A two-dimensional donor with Rashba coupling, in a Zeeman field

In effective atomic units, H = ½p² + 2(σ_xp_y − σ_yp_x) − 2σ_z − 1/r, with Pauli matrices σ. Enclose E, the lowest level with J_z = L_z + σ_z/2 = −1/2, in the 2D continuum.

Bounds, including intermediate ones, are rounded outwards (lower ones down, upper ones up), and each ε up to which W ≥ 0 is proved is rounded down. Gaps and percentages come from the printed numbers.

Without the attraction, H₀ has the lowest band ½p² − √((2p_y)² + (2p_x)² + 2²). At its minimum the spin makes an angle with the field whose cosine is 0.5, and the energy is E₀ = −2²/2 − 2²/8 = −2.5.

Absorbing the coupling into a matrix gauge field costs at most (4 + 4)/2, so the diamagnetic inequality gives E ≥ −2 − 4 − 2 = −8. Giving 0.25p² to the attraction puts its lowest level in this sector, n = 1/2, at −2/0.5. Then the band of H₀ − 0.25p² starts at −2²/1 − 0.5·2²/8 = −4.25. Together, E ≥ −8.250. From above, the trial function e^(−λr) with n, m, spin = 1/2, 0, ↓ has ⟨H⟩ = 0.5λ² − 2λ + 2, and λ = 2 gives E ≤ 0.

To prove E ≥ ε, show that H − ε has no negative eigenvalue. For a share t of the kinetic energy, write H − ε = [t(p² + λ²)/2 − 1/r] + W. The bracket is diagonal in the Sturmians, which are Coulomb functions with the common exponent λ and ⟨1/r⟩ = 1. Its entries are tλn − 1, with n = radial nodes + |m| + ½, so only the first few are negative. If W ≥ 0, then W ≥ WP(PWP)⁻¹PW for any projector P (Aronszajn), and with P on a few Sturmians that leaves a finite matrix. For one function φ, with w = ⟨s, Wφ⟩ on each Sturmian s, the determinant changes sign, so that one negative eigenvalue is lifted, if ⟨φ, Wφ⟩ + Σw²/(tλn − 1) < 0. Sturmians left out of a table have w = 0.

Take t = 0.38, λ = 3 and ε = −5.29. Then the band of H₀ − 0.19p² starts at −2²/1.24 − 0.62·2²/8 ≥ −3.53581. That is at least ε + tλ²/2 = −3.58, so W ≥ 0. For the single Sturmian φ with n, m, spin = 1/2, 0, ↓,
  Wφ = [0.93/r + 0.79 + 2(σ_xp_y − σ_yp_x) − 2σ_z]φ.
The table has each operator's element between s and φ at λ = 1. By scaling, w is their sum with the weights 0.79/3 ≈ 0.26333, 2 and −2/3 ≈ −0.66667, plus 0.93 for s = φ.
s (n, m, spin) | overlap | σ_xp_y − σ_yp_x | σ_z | w | tλn − 1 | w²/(tλn − 1)
1/2, 0, ↓ | 1/2 | 0 | −1/2 | 1.3950 | −0.43 | −4.5256
3/2, 0, ↓ | −1/2 | 0 | 1/2 | −0.46500 | 0.71 | 0.30454
3/2, −1, ↑ | 0 | −√2/2 | 0 | −1.4142 | 0.71 | 2.8168
The last column and ⟨φ, Wφ⟩ = 1.3950 add up to −0.0093 < 0. That lifts the bracket's only negative entry, so E ≥ −5.29.

A mixture φ = Σ c·s does better, at t = 0.32, λ = 3 and ε = −4.82. Then the band of H₀ − 0.16p² starts at −2²/1.36 − 0.68·2²/8 ≥ −3.28118. That covers ε + tλ²/2 = −3.38. With ⟨X⟩ for ⟨s, Xφ⟩ at λ = 3,
  w = ⟨s, Wφ⟩ = 2.04·n·c + 0.32⟨1⟩ + 2⟨σ_xp_y − σ_yp_x⟩ − 2⟨σ_z⟩.
s (n, m, spin) | c | ⟨1⟩ | ⟨σ_xp_y − σ_yp_x⟩ | ⟨σ_z⟩ | w | tλn − 1 | w²/(tλn − 1)
1/2, 0, ↓ | 15 | 2.333 | −5.657 | −2.333 | 9.399 | −0.52 | −169.9
3/2, 0, ↓ | 1 | −1.6667 | 0 | 1.6667 | −0.8067 | 0.44 | 1.479
3/2, −1, ↑ | 8 | 4.0000 | −11.314 | 4.0000 | −4.868 | 0.44 | 53.86
5/2, 0, ↓ | −1 | −1.167 | 5.657 | 1.167 | 3.507 | 1.4 | 8.785
5/2, −1, ↑ | 0 | −2.3094 | −1.2247 | −2.3094 | 1.430 | 1.4 | 1.461
7/2, 0, ↓ | 0 | 0.5000 | 0 | −0.5000 | 1.160 | 2.36 | 0.57
7/2, −1, ↑ | 0 | 0 | 1.732 | 0 | 3.464 | 2.36 | 5.084
Here Σ cw = 97.73 and the last column sums to −98.66. Their total is negative, so E ≥ −4.82.

Now P takes all Sturmians with n ≤ N. The upper bound is Rayleigh–Ritz's in the same shells, with its own λ, and both are checked in interval arithmetic.
N | functions | λ | t | lower | upper | gap/binding | seconds, given λ
1/2 | 1 | 3 | 0.38 | −5.28 | 0.0 | 2.3 | 0.008
3/2 | 3 | 2.5 | 0.4 | −4.92 | −4.53 | 0.17 | 0.009
5/2 | 5 | 3 | 0.327 | −4.789 | −4.724 | 0.029 | 0.01
9/2 | 9 | 3 | 0.325 | −4.77100 | −4.7692 | 7.9e-4 | 0.01
13/2 | 13 | 3 | 0.325 | −4.770558 | −4.770517 | 1.8e-5 | 0.01
19/2 | 19 | 3 | 0.32 | −4.77054744 | −4.77054726 | 7.9e-8 | 0.009
The binding energy obeys 2.27054726 ≤ E₀ − E ≤ 2.27054744, and relative gaps use its lower end. The earlier lower bounds fall short of the best upper one by 142% (diamagnetic inequality), 153% (shared kinetic energy), 23% (one-function projection) and 2.2% (mixture).

Perturbation theory from −2 adds 2 at first order, and −4 (|m| = 1) at second order. Its total, −4.000, is above the best upper bound by 34% of the binding energy.

At N = 13/2 and λ = 3, a small t leaves more Sturmians with tλn < 1, and a large t makes W ≥ 0 fail sooner:
t | 1/(tλ) | W ≥ 0 is proved up to ε = | lower
0.03 | 11.1 | −2.682 | none found
0.08 | 4.17 | −2.994 | −4.77092
0.2 | 1.67 | −3.800 | −4.770605
0.325 | 1.03 | −4.763 | −4.770558
0.65 | 0.513 | −8.815 | −8.82

The best Ritz function's moments (uncertified), with the first trial's in brackets, are ⟨1/r⟩ ≈ 3.80 (4.00), ⟨r⟩ ≈ 0.500 (0.500), ⟨σ_xp_y − σ_yp_x⟩ ≈ −2.71 (0) and ⟨σ_z⟩ ≈ 0.0796 (−1.00). The weights of abs(m) = 0 and 1 are 0.4602 and 0.5398.

Other levels, bounded the same way:
sector | level | lower | upper | level − E ≥ | ≤
J_z = 1/2 | 1 | −6.0140 | −6.0136 | −1.2435 | −1.2430
J_z = 3/2 | 1 | −3.4941 | −3.4940 | 1.2764 | 1.2766
J_z = −3/2 | 1 | −3.2834 | −3.2832 | 1.4871 | 1.4874

The sector's lowest level of H + gσ_z is concave in g, and its slope is the mean ⟨σ_z⟩. So the chords between lower bounds at ±g and E ≤ −4.77054726 enclose that mean.
g | lower at g | lower at −g | mean ≥ | ≤
0.6 | −4.76280206 | −4.85870488 | 0.01 | 0.15
0.06 | −4.76617724 | −4.77572387 | 0.072 | 0.087
0.006 | −4.77007416 | −4.77102878 | 0.0788 | 0.0803